Binary alloy on the bcc lattice, with V₁, V₂, V₃ and W

The infinite bcc lattice consists of the integer points (x, y, z) with all three coordinates even or all odd, with metric R² = x² + y² + z². Each site has an occupation n = 0 or 1, and H = Σ V nᵢnⱼ + Σ W nᵢnⱼnₖ, counting each pair once, with couplings labelled by symmetry class. A solute atom has n = 1, and a host atom n = 0. W acts on every image of the triangle (0,0,0), (2,2,0), (1,1,1) (12 per site).

class | R² | example | pairs per site
1 | 3 | (0,0,0) to (1,1,1) | 4
2 | 4 | (0,0,0) to (2,0,0) | 3
3 | 8 | (0,0,0) to (2,2,0) | 6

Bound the least energy per site E₀ at each concentration θ from 0 to 1, for (V₁, V₂, V₃, W) = (20, 11, −8, −1), (12, 12, −7, 1), (6, −2, 1, −1), (12, −11, 2, 1) and (5, −1, 2, −1).

With spatial averages θ = ⟨n⟩, P = ⟨nᵢnⱼ⟩ and T = ⟨nᵢnⱼnₖ⟩, the energy per site is E = 4V₁P₁ + 3V₂P₂ + 6V₃P₃ + 12WT. An inequality that holds in every state of a small cluster can be averaged over all the cluster's symmetry images. That makes it a linear constraint on these moments in any configuration, periodic or not. Below, a, b, c, … are the values on a cluster's sites, in order, and brackets give the classes of their pairs. Coexisting domains of two structures attain the chord between their points (θ, E). Kanamori's method proves a chord to be E₀ by writing E minus the chord as a sum of nonnegative terms.

For (20, 11, −8, −1), E = 80P₁ + 33P₂ − 48P₃ − 12T. A search of periodic cells suggests these structures, with moments (θ, P₁, P₂, P₃, T):
I: the pure host; (0, 0, 0, 0, 0); E = 0
II: solute atoms only where x + y + z ≡ 0 mod 4 (4-site cell, D0₃ order); (1/4, 0, 0, 1/4, 0); E = −12
III: solute atoms only where x ≡ 0 mod 2 (2-site cell, B2 order); (1/2, 0, 1/2, 1/2, 0); E = −15/2
IV: host atoms only where x + y + z ≡ 0 mod 4 (4-site cell, D0₃ order); (3/4, 1/2, 1/2, 3/4, 1/2); E = 29/2
V: the pure solute; (1, 1, 1, 1, 1); E = 53

On the pair a (0,0,0), b (2,2,0) [in class 3], L₁ = ⟨b(1−a)⟩ = θ − P₃ ≥ 0.
On the triangle a (0,0,0), b (2,2,0), c (1,1,1) [ac, bc in class 1; abc in T], ⟨ac(1−b) + bc(1−a)⟩ = 2P₁ − 2T, so L₂ = P₁ − T ≥ 0.
Chord I–II is exact, as E + 48θ = 48L₁ + 12L₂ + 68P₁ + 33P₂ ≥ 0.
On the tetrahedron a (0,0,0), b (2,0,0), c (1,−1,1), d (1,1,1) [ac, ad, bc, bd in class 1; ab, cd in 2], the integer N = a+b+c+d has ⟨N⟩ = 4θ and ⟨N²⟩ = 4θ + 8P₁ + 4P₂, so (N−1)(N−2) ≥ 0 gives L₃ = 1 − 4θ + 4P₁ + 2P₂ ≥ 0.
Chord II–III is exact, as E − (18θ − 33/2) = 48L₁ + 12L₂ + (33/2)L₃ + 2P₁ ≥ 0.
On (0,0,0), (1,1,1) [in class 1], L₄ = ⟨(1−a)(1−b)⟩ = 1 − 2θ + P₁ ≥ 0.
On the sites of L₃, N = a+b+c+d has ⟨N⟩ = 4θ and ⟨N²⟩ = 4θ + 8P₁ + 4P₂, so (N−2)(N−3) ≥ 0 gives L₅ = 3 − 8θ + 4P₁ + 2P₂ ≥ 0.
Chord III–IV is exact, as E − (88θ − 103/2) = 48L₁ + 12L₂ + 2L₄ + (33/2)L₅ ≥ 0.
On (0,0,0), (2,0,0) [in class 2], L₆ = ⟨(1−a)(1−b)⟩ = 1 − 2θ + P₂ ≥ 0.
Chord IV–V is exact, as E − (154θ − 101) = 48L₁ + 12L₂ + 68L₄ + 33L₆ ≥ 0.

The formation energies E − 53θ are −101/4 (II), −34 (III) and −101/4 (IV). A linear program at fixed θ also bounds E₀, starting from the range that the one-site moment leaves each term alone (Fréchet's inequalities). The table gives its bound at the θ of II, III and IV as larger clusters are admitted, and the worst gap there, relative to the 89/4 by which III beats a random arrangement with the same θ, which has E = 59/4.

θ | 1/4 | 1/2 | 3/4 | gap
each term alone (Fréchet) | −15 | −30 | 23/2 | 101%
plus L on ≤ 3 sites | −12 | −24 | 29/2 | 74%
plus L on ≤ 4 sites | −12 | −15/2 | 29/2 | 0

For (12, 12, −7, 1), E = 48P₁ + 36P₂ − 42P₃ + 12T. The candidates are:
I: θ = 0, E = 0
II: θ = 1/4, E = −21/2
VI: solute atoms only where x + y + z ≡ 0, 1 mod 4 (4-site cell, B32 order); (1/2, 1/4, 0, 1/2, 1/4); E = −6
IV: θ = 3/4, E = 33/2
V: θ = 1, E = 54

Chord I–II is exact, as E + 42θ = 42L₁ + 48P₁ + 36P₂ + 12T ≥ 0.
On (0,0,0), (2,2,0), (1,1,1) [ac, bc in 1; ab in 3; abc in T], ⟨a(1−b)(1−c) + b(1−a)(1−c)⟩ = 2θ − 2P₁ − 2P₃ + 2T, so L₇ = θ − P₁ − P₃ + T ≥ 0.
Chord II–VI is exact, as E − (18θ − 15) = 30L₁ + 15L₃ + 12L₇ + 6P₂ ≥ 0.
Chord VI–IV is exact, as E − (90θ − 51) = 30L₁ + 15L₅ + 6L₆ + 12L₇ ≥ 0.
Chord IV–V is exact, as E − (150θ − 96) = 30L₁ + 60L₄ + 36L₆ + 12L₇ ≥ 0.
The formation energies E − 54θ are −24 (II), −33 (VI) and −24 (IV). At θ = 1/2 the linear program's bound, with Fréchet's inequalities always kept, drops from −6 to −9 without L₇. No other single L matters there.

For (6, −2, 1, −1), E = 24P₁ − 6P₂ + 6P₃ − 12T. The candidates are:
I: θ = 0, E = 0
VII: solute atoms only where z ≡ 0 mod 3 (3-site cell, C11b order); (1/3, 0, 2/9, 1/9, 0); E = −2/3
III: θ = 1/2, E = 0
V: θ = 1, E = 12

On the tetrahedron a (0,0,0), b (2,0,0), c (0,2,0), d (0,0,2) [ab, ac, ad in 2; bc, bd, cd in 3], N = b+c+d−a has ⟨N⟩ = 2θ and ⟨N²⟩ = 4θ − 6P₂ + 6P₃, so N(N−1) ≥ 0 gives L₈ = θ − 3P₂ + 3P₃ ≥ 0.
Chord I–VII is exact, as E + 2θ = 12L₂ + 2L₈ + 12P₁ ≥ 0.
On (0,0,0), (2,0,0), (0,2,0) [ab, ac in 2; bc in 3], (b+c−a)(b+c−a−1) ≥ 0 gives L₉ = θ − 2P₂ + P₃ ≥ 0.
On the rhombus a (1,−1,−1), b (0,0,0), c (2,0,0), d (1,1,1) [ab, ac, bd, cd in 1; bc in 2; ad in 3], N = a+b+c+d has ⟨N⟩ = 4θ and ⟨N²⟩ = 4θ + 8P₁ + 2P₂ + 2P₃, so (N−1)(N−2) ≥ 0 gives L₁₀ = 1 − 4θ + 4P₁ + P₂ + P₃ ≥ 0.
Chord VII–III is exact, as E − (4θ − 2) = 12L₂ + 4L₉ + 2L₁₀ + 4P₁ ≥ 0.
On the sites of L₇, L₁₁ = ⟨(1−a)(1−b)(1−c)⟩ = 1 − 3θ + 2P₁ + P₃ − T ≥ 0.
Chord III–V is exact, as E − (24θ − 12) = 9L₂ + 9L₄ + 3L₉ + 3L₁₁ ≥ 0.
The formation energies E − 12θ are −14/3 (VII) and −6 (III).

For (12, −11, 2, 1), E = 48P₁ − 33P₂ + 12P₃ + 12T. The candidates are:
I: θ = 0, E = 0
III: θ = 1/2, E = −21/2
VIII: host atoms only where z ≡ 0 mod 3 (3-site cell, C11b order); (2/3, 1/3, 5/9, 4/9, 1/9); E = 13/3
V: θ = 1, E = 39

Chord I–III is exact, as E + 21θ = (9/2)L₁ + (33/2)L₉ + 48P₁ + 12T ≥ 0.
On the sites of L₁₀, N = a+b+c+d has ⟨N⟩ = 4θ and ⟨N²⟩ = 4θ + 8P₁ + 2P₂ + 2P₃, so (N−2)(N−3) ≥ 0 gives L₁₂ = 3 − 8θ + 4P₁ + P₂ + P₃ ≥ 0.
Chord III–VIII is exact, as E − (89θ − 55) = 40L₄ + 12L₇ + 19L₉ + 5L₁₂ ≥ 0.
On the sites of L₈, N = b+c+d−a has ⟨N⟩ = 2θ and ⟨N²⟩ = 4θ − 6P₂ + 6P₃, so (N−1)(N−2) ≥ 0 gives L₁₃ = 1 − θ − 3P₂ + 3P₃ ≥ 0.
Chord VIII–V is exact, as E − (104θ − 65) = 60L₄ + 12L₇ + 9L₉ + 5L₁₃ ≥ 0.
The formation energies E − 39θ are −30 (III) and −65/3 (VIII).

For (5, −1, 2, −1), E = 20P₁ − 3P₂ + 12P₃ − 12T. The candidates are:
I: θ = 0, E = 0
IX: solute atoms only where 2x + z ≡ 0 mod 5 (5-site cell, space group I4/m); (1/5, 0, 1/15, 0, 0); E = −1/5
VII: θ = 1/3, E = 2/3
III: θ = 1/2, E = 9/2
V: θ = 1, E = 17

Chord I–IX is exact, as E + θ = 12L₂ + L₈ + 8P₁ + 9P₃ ≥ 0.
On the centred tetrahedron a (0,0,0), b (2,2,0), c (1,1,1), d (2,0,2), e (0,2,2) [ac, bc, cd, ce in 1; ab, ad, ae, bd, be, de in 3], N = a+b+c+d+e has ⟨N⟩ = 5θ and ⟨N²⟩ = 5θ + 8P₁ + 12P₃, so (N−1)(N−2) ≥ 0 gives L₁₄ = 1 − 5θ + 4P₁ + 6P₃ ≥ 0.
Chord IX–VII is exact, as E − ((13/2)θ − 3/2) = 12L₂ + L₈ + (3/2)L₁₄ + 2P₁ ≥ 0.
On a (1,1,−1), b (0,0,0), c (2,0,0), d (0,2,0), e (1,−1,1), f (−1,1,1), g (1,1,1), k (0,0,2), add these lines, whose means follow the arrows:
  −6(b + g) − 12(a + c + d + e + f + k) → −84θ
  6(ab + ac + ad + be + bf + ce + cg + df + dg + ek + fk + gk) → 72P₁
  6(ae + af + cd + ck + dk + ef) → 36P₃
  −3(acd + ace + adf + cek + dfk + efk) − 4(abe + abf + bef + cdg + cgk + dgk) → −42T
Over 2⁸ states the least sum is −24, so L₁₅ = 4 − 14θ + 12P₁ + 6P₃ − 7T ≥ 0.
On the sites of L₁₅, add:
  −(b + g) − 5(a + c + d + e + f + k) → −32θ
  3(ab + be + bf + cg + dg + gk) + 2(ac + ad + ce + df + ek + fk) − 2bg → 28P₁
  −(ag + bc + bd + bk + eg + fg) → −6P₂
  3(ae + af + cd + ck + dk + ef) → 18P₃
  −(acd + ace + adf + cek + dfk + efk) − 2(abe + abf + bef + cdg + cgk + dgk) → −18T
Over 2⁸ states the least sum is −10, so L₁₆ = 5 − 16θ + 14P₁ − 3P₂ + 9P₃ − 9T ≥ 0.
Chord VII–III is exact, as E − (23θ − 7) = (1/2)L₁₅ + L₁₆ + (1/2)T ≥ 0.
Chord III–V is exact, as E − (25θ − 8) = 3L₁₁ + L₁₆ ≥ 0.
The formation energies E − 17θ are −18/5 (IX), −5 (VII) and −4 (III).

The searches whose results were kept took 2 s.